Building the Kantorovich potential of three electrons on 6 sites of a triangular lattice

A finite lattice model has three electrons, at most one per site. Along two unit vectors at 60°, the sites are A (1,0), B (1,1), C (0,2), D (1,2), E (0,3), F (1,3):

  A
   B
  C D
   E F

The screened pair energy 100 exp(−r/5)/r is rounded to w = 82, 41, 34, 22, 18 at squared distances r² = 1, 3, 4, 7, 9. The mean occupations are ρ = A 0.8, B 0.4, C 0.4, D 0.4, E 0.8, F 0.2. A plan is a mixture of configurations (lists of occupied sites) with these means, and V is the least mean repulsion of any plan. No quantum state with these occupations has less.

The pair energies are
   B  C  D  E  F
A 82 41 34 22 18
B    82 82 41 34
C       82 82 41
D          82 82
E             82

Given any potential u on the sites, call a configuration's repulsion minus its sum of u its net energy. If c is the lowest of the 20 net energies, averaging gives V ≥ c + Σ u_i ρ_i. Start from the Hartree potential Σ_{j≠i} w_ij ρ_j, rounded: u = A 84, B 171, C 172, D 175, E 116, F 143. The lowest is BCF, with c = 157 − 171 − 172 − 143 = −329, so V ≥ −329 + 395.8 = 66.8.

If every lowest configuration has at most k electrons in a set S, but ρ(S) > k, raising u on S by δ gains δ(ρ(S) − k), until a fuller configuration ties. Each step scans many sets for an S with a large gain. It lists the configurations that are lowest, then one that ties with them soonest and its present net energy.
1. S = ABDE has ρ = 2.4 but gets 1 from BCF. BDE has 3 there, at 205 − 171 − 175 − 116 = −257, so δ = 72/2 = 36. Now u = (120, 207, 172, 211, 152, 143), c = −365, V ≥ 117.2.
2. S = ACE has ρ = 2 but gets 1 from BCF, BDE. ACD has 2 there, at 157 − 120 − 172 − 211 = −346, so δ = 19. Now u = (139, 207, 191, 211, 171, 143), c = −384, V ≥ 136.2.
3. S = ABCE has ρ = 2.4 but gets 2 from ACD, BCF, BDE. ABE has 3 there, at 145 − 139 − 207 − 171 = −372, so δ = 12. Now u = (151, 219, 203, 211, 183, 143), c = −408, V ≥ 141.
4. S = ACEF has ρ = 2.2 but gets at most 2 from ABE, ACD, BCF, BDE. ACF has 3 there, at 100 − 151 − 203 − 143 = −397, so δ = 11. Now u = (162, 219, 214, 211, 194, 154), c = −430, V ≥ 143.2.
5. S = CE has ρ = 1.2 but gets 1 from ABE, ACD, ACF, BCF. ACE has 2 there, at 145 − 162 − 214 − 194 = −425, so δ = 5. Now u = (162, 219, 219, 211, 199, 154), c = −435, V ≥ 144.2.
6. S = DEF has ρ = 1.4 but gets 1 from ABE, ACD, ACE, ACF, BCF. ADE has 2 there, at 138 − 162 − 211 − 199 = −434, so δ = 1. Now u = (162, 219, 219, 212, 200, 155), c = −436, V ≥ 144.6.

The lowest configurations can now be mixed into ρ, and such a plan attains the bound:
probability | configuration | repulsion | sum of u
0.4 | ADE | 34 + 22 + 82 = 138 | 574
0.2 | ABE | 82 + 22 + 41 = 145 | 581
0.2 | ACE | 41 + 22 + 82 = 145 | 581
0.2 | BCF | 82 + 34 + 41 = 157 | 593
Hence V = 0.4·138 + 0.2·145 + 0.2·145 + 0.2·157 = 144.6, which is 53.24 below the mean field, Σ_{i<j} w_ij ρ_i ρ_j = 197.84. Relative to that 53.24, the gap was 146% initially, 51% after step 1, 6.8% after step 3 and 0.75% after step 5.

Other starting points would have given:
trial potential | u, rounded | lowest | V ≥ | gap
zero | 0, 0, 0, 0, 0, 0 | ACF | 100 | 84%
the Fermi–Amaldi potential, 2/3 of Σ_{j≠i} w_ij ρ_j | 56, 114, 115, 117, 77, 95 | BCF | 96.8 | 90%
the potential of ρ less the one unit of charge nearest the site (its own first) | 68, 122, 123, 126, 100, 77 | ACF | 130.2 | 27%